Bounds on the charge gap of a C₁₂H₈ hydrocarbon with two pentagons and one hexagon in the Hubbard model

The molecule is C₁₂H₈, with the SMILES C=C1C=C2C=CC3=C2C(=C1)C=C3. Its 12 carbons, numbered in that order, have one π orbital each, and the 14 bonds are 1–2–…–10, 11–12, 2–10, 4–8, 7–12 and 9–11. The Hamiltonian is H = −t Σ hᵢⱼ + U Σ nᵢ↑nᵢ↓, where hᵢⱼ = Σσ (c†ᵢσ cⱼσ + h.c.) hops along a bond. Here t = 1 and U = 2, so energies are in units of t.

E(N) is the lowest energy of this finite lattice model with N π electrons and any spin. We bound Δ = E(13) + E(11) − 2E(12), the model's ionization energy less its electron affinity.

Bounds are rounded outwards (lower ones down, upper ones up). Differences and percentages come from the printed numbers.

The Hückel levels are −2.508, −1.798, −1.618, −1, −0.618, −0.483, 0.069, 0.618, 1.490, 1.618, 1.922 and 2.308, so 12 free electrons close a shell below a gap of 0.552. Atom by atom, the frontier orbitals are (0.13, 0.06, −0.05, −0.09, −0.49, −0.15, 0.42, 0.50, −0.09, −0.05, −0.49, −0.15) at −0.483 and (0.75, −0.05, −0.37, 0.08, 0.18, −0.09, −0.17, 0.19, 0.08, −0.37, 0.18, −0.09) at 0.069.

energy | N = 11 | N = 12 | N = 13 | second difference
free electrons | −15.567 | −16.050 | −15.981 | 0.552
least interaction energy | 0 | 0 | 2 | 2
best determinant found (upper bounds) | −10.608 | −9.983 | −9.184 | 0.174
Lanczos vector (upper bounds) | −11.324 | −10.762 | −9.843 | 0.357

The Lanczos vectors have spins 1/2, 0 and 1/2. To prove Δ > 0, lower bounds on E(11) and E(13) must add up to more than 2×(−10.762) = −21.524. For each N we minimize ⟨H⟩ over moments for which ⟨A†B⟩ is a positive semidefinite matrix and ⟨A†(Σnᵢ − N)⟩ = 0, averaging over the symmetry (3↔10, 4↔9, 5↔11, 6↔12), and verify the dual solution in interval arithmetic. For N = 11 and 13 every multiplet has a member with total Sᶻ = ½, so that is fixed too. Rung 0 draws A and B from 1, cᵢσ, nᵢ, nᵢ↑nᵢ↓, cᵢ↑cᵢ↓ and the spins Sᵢ, and each later rung adds a family, all together with adjoints, spin-rotated images and i ↔ j.

rung | added | most moments | seconds | E(11) ≥ | E(12) ≥ | E(13) ≥ | Δ ≥ | Δ ≤
0 | – | 506 | 1.4 | −15.563 | −15.737 | −13.981 | −8.020 | 10.307
1 | nᵢ↓cᵢ↑ on the 12 atoms | 726 | 2.4 | −12.132 | −11.579 | −10.394 | −1.002 | 1.991
2 | Sᶻᵢcⱼ↑ + S⁻ᵢcⱼ↓ on the 14 bonds | 1694 | 13 | −11.704 | −11.133 | −10.089 | −0.269 | 1.099
3 | c†ⱼ↓cᵢ↑cᵢ↓ on the 14 bonds | 3239 | 66 | −11.682 | −11.118 | −10.077 | −0.235 | 1.069

No rung decides the sign of Δ, which the trial states put at 0.357. The last brackets on the three energies are 0.358, 0.356 and 0.234 wide, which makes that on Δ 1.304 wide, or 365% of the trial states' |Δ|.

Rung 2 gives these bounds when it is told less about the sector.

rung 2 with | E(11) ≥ | E(12) ≥ | E(13) ≥ | Δ ≥ | Δ ≤
no condition on Sᶻ | −11.729 | −11.133 | −10.136 | −0.341 | 1.099
only ⟨Σnᵢ⟩ = N | −11.729 | −11.133 | −10.136 | −0.341 | 1.099

These are some of the last rung's uncertified moments, with the symmetry-averaged trial states' in brackets.

moment | N = 11 | N = 12 | N = 13
⟨n₁⟩ | 0.818 (0.740) | 0.935 (0.854) | 1.044 (1.034)
⟨n₂⟩ | 0.919 (0.930) | 0.964 (0.961) | 1.043 (1.035)
⟨n₃⟩ | 0.895 (0.897) | 0.963 (0.942) | 1.037 (1.023)
⟨n₄⟩ | 0.949 (0.972) | 1.001 (1.000) | 1.067 (1.064)
⟨n₅⟩ | 0.918 (0.921) | 1.015 (1.039) | 1.119 (1.130)
⟨n₆⟩ | 0.943 (0.970) | 1.016 (1.029) | 1.078 (1.078)
⟨n₇⟩ | 0.932 (0.926) | 1.026 (1.038) | 1.150 (1.170)
Σ⟨nᵢ↑nᵢ↓⟩ | 1.465 (1.712) | 1.904 (2.169) | 2.530 (2.706)

For other values of U rung 2 gives:

U | E(11) | E(12) | E(13) | Δ ≥ | trial Δ | Δ ≤
1 | [−13.378, −13.239] | [−13.293, −13.174] | [−12.811, −12.727] | 0.159 | 0.382 | 0.620
4 | [−9.448, −8.623] | [−8.100, −7.341] | [−5.698, −5.082] | −0.464 | 0.977 | 2.495
8 | [−7.178, −6.013] | [−4.920, −4.159] | [0.726, 1.701] | 1.866 | 4.006 | 5.528
16 | [−5.477, −4.299] | [−2.613, −2.161] | [10.508, 11.548] | 9.353 | 11.571 | 12.475